Boundary terms in a cluster bound for the Hubbard model of poly(2,5-pyrrolylene 2,5-thienylene)

An infinite chain of C8H5NS units is modelled by one π orbital on each of the sites A, B, C, D, F, G, L, M (carbon); E (NH); O (sulfur). Each cell's bonds, with the far end's cell offset in brackets, are of seven types:
  α: A–B, C–D, with t = 2.6
  β: F–G, L–M, with t = 2.6
  γ: B–C, with t = 2.2
  δ: D–F, M–A(1), with t = 2.2
  ζ: G–L, with t = 2.2
  θ: A–E, D–E, with t = 2.1
  ι: F–O, M–O, with t = 1.7
Coordination numbers are 3 for A, D, F and M, and 2 for B, C, E, G, L and O.

  H = −Σ_bonds t T_ij + Σ_sites [(U/2) q_i² + ε q_i],

with T_ij = Σ_σ (c†_iσ c_jσ + h.c.) and q_i = n_i − Z_i. Here U = 5; ε = 0, Z = 1 on A, B, C, D, F, G, L and M; ε = −1, Z = 2 on E; ε = 0, Z = 2 on O. Energies are in eV. There are n = 11/10 electrons per site, or 11 per cell (the neutral chain has 12 per cell, so it is doped), and e is the ground-state energy per site.

Take the clusters I = C0 D0 E0 F0 G0 O0 and II = B0 C0 D0 F0 G0 L0, with sites numbered 1 to 6 in that order. Sites are named by position, so B1 is site B of cell 1. Which equalities between the means of equivalent operators raise their lower bound on e most, starting from equal weights?

Bounds are rounded outwards (lower ones down, upper ones up). Gaps and percentages come from the printed numbers.

Averaging a ground state over the lattice's symmetries keeps its energy and gives equivalent terms equal means. The equivalent sites are A ~ D, B ~ C, F ~ M and G ~ L. So if a cluster operator h has the same total coefficient, for each type of term, as one cell of H − μ Σ q_i, then 10e + μ = ⟨h⟩, which is at least the lowest level λ of h over all sectors of particle number and Sᶻ. Each bound has its own best μ, and a cluster's means refer to a mixture of the lowest states of h with the right density. Cluster I has the bonds α 12, β 45, δ 24, θ 23, ι 46. Cluster II has the bonds α 23, β 45, γ 12, δ 34, ζ 56. Equal weights on all their symmetric copies give
  h on I = −2.6(T_12 + T_45) − 2.2 T_24 − 4.2 T_23 − 3.4 T_46 + 2.5(q_2² + q_3² + q_4² + q_6²) + (5/3)(q_1² + q_5²) − q_3 − μ[(q_2 + q_3 + q_4 + q_6) + (2/3)(q_1 + q_5)],
  h on II = −2.6(T_23 + T_45) − 2.2(T_12 + T_34 + T_56) + 2.5(q_3² + q_4²) + (5/3)(q_1² + q_2² + q_5² + q_6²) − μ[(q_3 + q_4) + (2/3)(q_1 + q_2 + q_5 + q_6)],
and, adding the two λ, e ≥ −2.2743 at μ ≈ −0.52. The largest sector has 400 states. Some of the means that should agree are (uncertified)
  q_2² in I 0.442, q_3² in II 0.341;
  q_1² in I 0.283, q_1² in II 0.312, q_2² in II 0.383;
  q_4² in I 0.420, q_4² in II 0.341;
  q_5² in I 0.312, q_5² in II 0.383, q_6² in II 0.312;
  T_12 in I 1.150, T_23 in II 1.073;
  T_45 in I 1.297, T_45 in II 1.073;
  T_24 in I 0.632, T_34 in II 1.308;
  q_2 in I −0.166, q_3 in II −0.010;
  q_4 in I −0.108, q_4 in II −0.010;
  q_5 in I 0.028, q_5 in II 0.004, q_6 in II 0.006.

Upper bounds come from trial states. Uncorrelated sites, filled at random so as to minimize just the on-site terms, have energy 0.25. A Hartree–Fock state with no appreciable local spins and about equal densities on equivalent sites gives e ≤ −1.7273. Matrix-product states of bond dimension 16, 40 and 100 give e ≤ −1.8123, −1.8490 and −1.8554. A gap is the distance from a lower bound to −1.8554, relative to the energy 0.25 + 1.8554 = 2.1054 gained over the uncorrelated sites.

If operators O₁ and O₂ are equivalent in the lattice, a multiple of O₁ − O₂ may be added to h, and the best one forces ⟨O₁⟩ = ⟨O₂⟩. We write S_i for the spin at i and Y_ij = Σ_σ (c†_iσ c_jσ + h.c.)(n_i,−σ − n_j,−σ)². For the five types of operator whose means disagree most, among simple ones on up to three orbitals, imposing just the most violated relation gives
  Y_34 in II − Y_24 in I, with mean 0.694: e ≥ −2.2260;
  T_34 in II − T_24 in I, with mean 0.676: e ≥ −2.2342;
  T_15 in I − T_25 in II, with mean 0.415: e ≥ −2.2626;
  T_25 in I − T_35 in II, with mean 0.375: e ≥ −2.2637;
  T_14 in I − T_24 in II, with mean 0.343: e ≥ −2.2664.
Each step below makes such trials and keeps the best, reoptimizing all coefficients. An arrow is a translation, and ~ another symmetry.
step | O₁ | O₂ | their sites | ⟨O₁⟩, ⟨O₂⟩ before | both after | lower bound | its rise as a share of the starting gap
1 | Y_34 in II | Y_24 in I | D0 F0 → D0 F0 | 1.028, 0.334 | 0.514 | −2.2260 | 12%
2 | T_25 in I | T_35 in II | D0 G0 → D0 G0 | 0.412, 0.022 | 0.161 | −2.2141 | 2.8%
3 | T_14 in I | T_24 in II | C0 F0 → C0 F0 | 0.524, −0.040 | 0.170 | −2.1992 | 3.6%
4 | q_5 in I | q_6 in II | G0 ~ L0 | 0.153, −0.076 | 0.024 | −2.1953 | 0.9%
5 | q_5² T_34 in II | q_5² T_24 in I | G0 D0 F0 → G0 D0 F0 | 0.365, 0.228 | 0.315 | −2.1903 | 1.2%
6 | q_1 T_24 in I | q_2 T_34 in II | C0 D0 F0 → C0 D0 F0 | 0.073, −0.065 | −0.018 | −2.1881 | 0.5%
7 | q_4 in I | q_4 in II | F0 → F0 | 0.002, −0.157 | −0.076 | −2.1840 | 1.0%
8 | S_2·S_4 in I | S_3·S_4 in II | D0 F0 → D0 F0 | −0.075, −0.184 | −0.092 | −2.1734 | 2.5%
9 | q_2² in II | q_1² in II | C0 ~ B0 | 0.399, 0.294 | 0.385 | −2.1690 | 1.1%

At step 8 the largest mismatch, 0.165 between T_25 in II and T_15 in I, would have gained 0.0009, against 0.0106 for the one kept. Steps 1, 2, 3, 5, 6 and 8 bring in operators that h did not contain. Rounded to three decimals, the final certificate, at μ = −0.702, adds to h
  0.662(Y_34 in II − Y_24 in I) + 0.744(T_25 in I − T_35 in II) + 0.945(T_14 in I − T_24 in II) + 0.433(q_5 in I − q_6 in II) + 0.808(q_5² T_34 in II − q_5² T_24 in I) + 0.578(q_1 T_24 in I − q_2 T_34 in II) + 0.673(q_4 in I − q_4 in II) + 2.107(S_2·S_4 in I − S_3·S_4 in II) + 0.771(q_2² in II − q_1² in II).
With 0, 1, 2, … electrons the lowest levels are about 24.08, 13.48, 3.80, −3.62, −9.49, −11.08, −12.284, −12.315, −12.315, −9.55, −6.34, 2.75, 11.78 on I; 9.50, 3.28, −2.23, −6.08, −9.14, −10.076, −10.077, −9.31, −7.41, −3.09, 1.65, 7.55, 13.84 on II. The proved minima give e ≥ [−12.3151 − 10.0766 + 0.702]/10 ≥ −2.1690.

Optimizing the weights of H's terms imposes 15 relations and gives −2.1712. Whole families, with P_ij = c†_i↑ c†_i↓ c_j↓ c_j↑ + h.c., X_ij = Σ_σ (c†_iσ c_jσ + h.c.)(n_i,−σ − ½), S_ij = ½ c†_i σ c_j + h.c. (σ being the Pauli matrices) and R_kij = c†_k↑ c†_k↓ (c_i↓ c_j↑ + c_j↓ c_i↑) + h.c., add to that:
family | more relations | lower bound | share of that gap closed
+ T_ij | 3 | −2.1357 | 11%
+ S_k·S_ij | 12 | −2.1415 | 9.4%
+ R_kij | 12 | −2.1500 | 6.7%
+ Y_ij | 6 | −2.1511 | 6.4%
+ q_k² T_ij | 12 | −2.1547 | 5.2%
+ q_k S_i·S_j | 12 | −2.1556 | 4.9%
+ q_k T_ij | 12 | −2.1577 | 4.3%
+ X_ij | 14 | −2.1634 | 2.5%
+ q_i q_j | 6 | −2.1653 | 1.9%
+ S_i·S_j | 6 | −2.1656 | 1.8%
+ q_k² S_i·S_j | 12 | −2.1664 | 1.5%
+ P_ij | 6 | −2.1687 | 0.8%
+ q_k q_i q_j | 4 | −2.1691 | 0.7%
+ q_i q_j² | 14 | −2.1692 | 0.6%
+ q_i² q_j² | 6 | −2.1702 | 0.3%
+ the families on up to two orbitals together | 61 | −2.1234 | 15%
The first eight families' largest mismatches at the optimized weights are T_14 in I 0.335 against T_24 in II 0.040; S_4·S_25 in II −0.010 against S_4·S_15 in I −0.103; R_124 in I 0.106 against R_234 in II 0.011; Y_14 in I 0.168 against Y_24 in II 0.021; q_2² T_14 in I 0.170 against q_3² T_24 in II 0.047; q_2 S_1·S_4 in I 0.028 against q_3 S_2·S_4 in II 0.005; q_2 T_34 in II −0.027 against q_1 T_24 in I −0.101; X_51 in I 0.072 against X_52 in II 0.001.
The last row took 7 s from a warm start, and the nine chosen relations reach 70% of its gain over their starting point.

The gap 0.2680 of the best bound splits among the terms of H by the difference of their uncertified means:
term | coefficient per site | mean in the bound | in the best trial state | part of the gap
q_i² on E | 0.25 | 0.3501 | 0.2749 | −0.0188
q_i on E | −0.1 | −0.3214 | −0.2568 | −0.0065
q_i² on O | 0.25 | 0.3597 | 0.2750 | −0.0212
T_ij on α bonds | −0.52 | 1.2840 | 1.2001 | 0.0436
T_ij on β bonds | −0.52 | 1.3163 | 1.2090 | 0.0558
T_ij on γ bonds | −0.22 | 1.3729 | 1.2051 | 0.0369
T_ij on δ bonds | −0.44 | 0.8144 | 0.9312 | −0.0514
T_ij on ζ bonds | −0.22 | 1.3406 | 1.1911 | 0.0329
T_ij on θ bonds | −0.42 | 1.0410 | 0.7757 | 0.1114
T_ij on ι bonds | −0.34 | 1.0047 | 0.7602 | 0.0831
Four smaller terms, not listed, make up 0.0019. These approximate parts add up to 0.2677.

Result: −2.1234 ≤ e ≤ −1.8554 eV, a gap of 13%. The lower bound comes from adding the families on up to two orbitals together, by a separate certificate that is not shown. The best mean-field energy found, −1.7273, is too high by 0.1281 to 0.3961.